Testing a local energy with a kink for a linear-plus-quartic potential on the line

(a) A particle on the line has H = −d²/dx² + V with V = 2x⁴ − |x| (ħ²/2m = 1). E₀ is its lowest energy. It is claimed that ξ = exp(|x|/2 − 3x²/4) has Hξ/ξ ≥ C = 29/30 for x ≠ 0, and hence that E₀ ≥ C. Check the argument and its conclusion.
(b) As in (a), with V = 4x⁴ − |x|, ξ = exp(|x|/2 − x²) and C = 7/5.
(c) As in (a), with V = 9x⁴ − |x|, ξ = exp(|x|/2 − 5x²/4) and C = 59/30.

Bounds are rounded outwards (lower ones down, upper ones up). Gaps and percentages come from the rounded numbers as printed.

(a) The ground state has no node, so work among even states. By symmetry all formulas are written for x > 0.

With W = −ξ′/ξ = 3x/2 − 1/2 and U = V + W′ − W²,
  W′ = 3/2 and W² = 9x²/4 − 3x/2 + 1/4
  U = 2x⁴ − 9x²/4 + x/2 + 5/4
  U − 29/30 = 2x⁴ − 9x²/4 + x/2 + 17/60 = x(x − 2/3)²(2x + 8/3) + (5/12)(x − 37/45)² + 2/1215 ≥ 0
so the premise is right. But W jumps from 1/2 to −1/2 at the origin, which adds −δ(x) to U. The argument proves only H + δ(x) ≥ 29/30.

The state ψ = e^(−a²x²/2) has ⟨xⁿ⁺²⟩/⟨xⁿ⟩ = (n + 1)/(2a²) and ⟨x⟩ = 1/(√π·a), and kinetic energy a²/2. So ⟨H⟩ = a²/2 + 3/(2a⁴) − 1/(√π·a), which has a minimum near a = 1.30, and a = 4/3 gives E₀ ≤ 8/9 + 243/512 − 3/(4√π) < 0.941. That is less than C, so the conclusion is false.

A valid lower bound. For real W(x), integrating ‖ψ′ + Wψ‖² by parts gives H = A†A + U, with A = d/dx + W and U = V + W′ − W² (W(0) = 0 leaves no boundary term). As A†A ≥ 0, E₀ ≥ inf U, and a number lies under U if the difference can be written with no negative term. With W = bx² + ax, U = (2 − b²)x⁴ − 2abx³ − a²x² + (2b − 1)x + a, and inf U is largest near a = 0.785 and b = 0.816. For W = 4x²/5 + 4x/5,
  W′ = 8x/5 + 4/5 and W² = 16x⁴/25 + 32x³/25 + 16x²/25
  U = 34x⁴/25 − 32x³/25 − 16x²/25 + 3x/5 + 4/5
  U − 3/4 = (x − 5/6)²(34x²/25 + 74x/75 + 3/50) + 2x/135 + 1/120 ≥ 0
so E₀ ≥ 3/4 = 0.75.

So 0.750 ≤ E₀ ≤ 0.941, a gap of 15% of the zero-point energy (1.26). Numerically (uncertified) E₀ ≈ 0.8893. On the same scale the lower bound misses it by 11%, and the upper by 4.1%. C ≈ 0.9667 lies above the numerical E₀ by 6.1% of that scale.

(b) With W = −ξ′/ξ = 2x − 1/2 and U = V + W′ − W²,
  W′ = 2 and W² = 4x² − 2x + 1/4
  U = 4x⁴ − 4x² + x + 7/4
  U − 7/5 = 4x⁴ − 4x² + x + 7/20 = (x − 5/8)²(4x² + 5x + 123/208) + (5/52)(x − 89/80)² ≥ 0
so the premise is right. But W jumps from 1/2 to −1/2 at the origin, which adds −δ(x) to U. The argument proves only H + δ(x) ≥ 7/5.

The state ψ = e^(−a²x²/2) has ⟨xⁿ⁺²⟩/⟨xⁿ⟩ = (n + 1)/(2a²) and ⟨x⟩ = 1/(√π·a), and kinetic energy a²/2. So ⟨H⟩ = a²/2 + 3/a⁴ − 1/(√π·a), which has a minimum near a = 1.47, and a = 3/2 gives E₀ ≤ 9/8 + 16/27 − 2/(3√π) < 1.342. That is less than C, so the conclusion is false.

A valid lower bound. With W = bx² + ax, U = (4 − b²)x⁴ − 2abx³ − a²x² + (2b − 1)x + a, and inf U is largest near a = 1.14 and b = 1.02. For W = x² + 7x/6,
  W′ = 2x + 7/6 and W² = x⁴ + 7x³/3 + 49x²/36
  U = 3x⁴ − 7x³/3 − 49x²/36 + x + 7/6
  U − 11/10 = 3x⁴ − 7x³/3 − 49x²/36 + x + 1/15 = (x − 3/4)²(3x² + 13x/6 + 809/8784) + (20/183)(x − 59/160)² ≥ 0
so E₀ ≥ 11/10 = 1.1.

So 1.100 ≤ E₀ ≤ 1.342, a gap of 15% of the zero-point energy (1.59). Numerically (uncertified) E₀ ≈ 1.2886. On the same scale the lower bound misses it by 12%, and the upper by 3.4%. C = 1.4 lies above the numerical E₀ by 7.0% of that scale.

(c) With W = −ξ′/ξ = 5x/2 − 1/2 and U = V + W′ − W²,
  W′ = 5/2 and W² = 25x²/4 − 5x/2 + 1/4
  U = 9x⁴ − 25x²/4 + 3x/2 + 9/4
  U − 59/30 = 9x⁴ − 25x²/4 + 3x/2 + 17/60 = x(x − 1/2)²(9x + 9) + (1/2)(x − 3/4)² + 1/480 ≥ 0
so the premise is right. But W jumps from 1/2 to −1/2 at the origin, which adds −δ(x) to U. The argument proves only H + δ(x) ≥ 59/30.

The state ψ = e^(−a²x²/2) has ⟨xⁿ⁺²⟩/⟨xⁿ⟩ = (n + 1)/(2a²) and ⟨x⟩ = 1/(√π·a), and kinetic energy a²/2. So ⟨H⟩ = a²/2 + 27/(4a⁴) − 1/(√π·a), which has a minimum near a = 1.70, and a = 5/3 gives E₀ ≤ 25/18 + 2187/2500 − 3/(5√π) < 1.926. That is less than C, so the conclusion is false.

A valid lower bound. With W = bx² + ax, U = (9 − b²)x⁴ − 2abx³ − a²x² + (2b − 1)x + a, and inf U is largest near a = 1.65 and b = 1.37. For W = 4x²/3 + 5x/3,
  W′ = 8x/3 + 5/3 and W² = 16x⁴/9 + 40x³/9 + 25x²/9
  U = 65x⁴/9 − 40x³/9 − 25x²/9 + 5x/3 + 5/3
  U − 13/8 = 65x⁴/9 − 40x³/9 − 25x²/9 + 5x/3 + 1/24 = (x − 5/8)²(65x²/9 + 55x/12 + 19/192) + x²/32 + 37/12288 ≥ 0
so E₀ ≥ 13/8 = 1.625.

So 1.625 ≤ E₀ ≤ 1.926, a gap of 14% of the zero-point energy (2.09). Numerically (uncertified) E₀ ≈ 1.8632. On the same scale the lower bound misses it by 11%, and the upper by 3.0%. C ≈ 1.9667 lies above the numerical E₀ by 5.0% of that scale.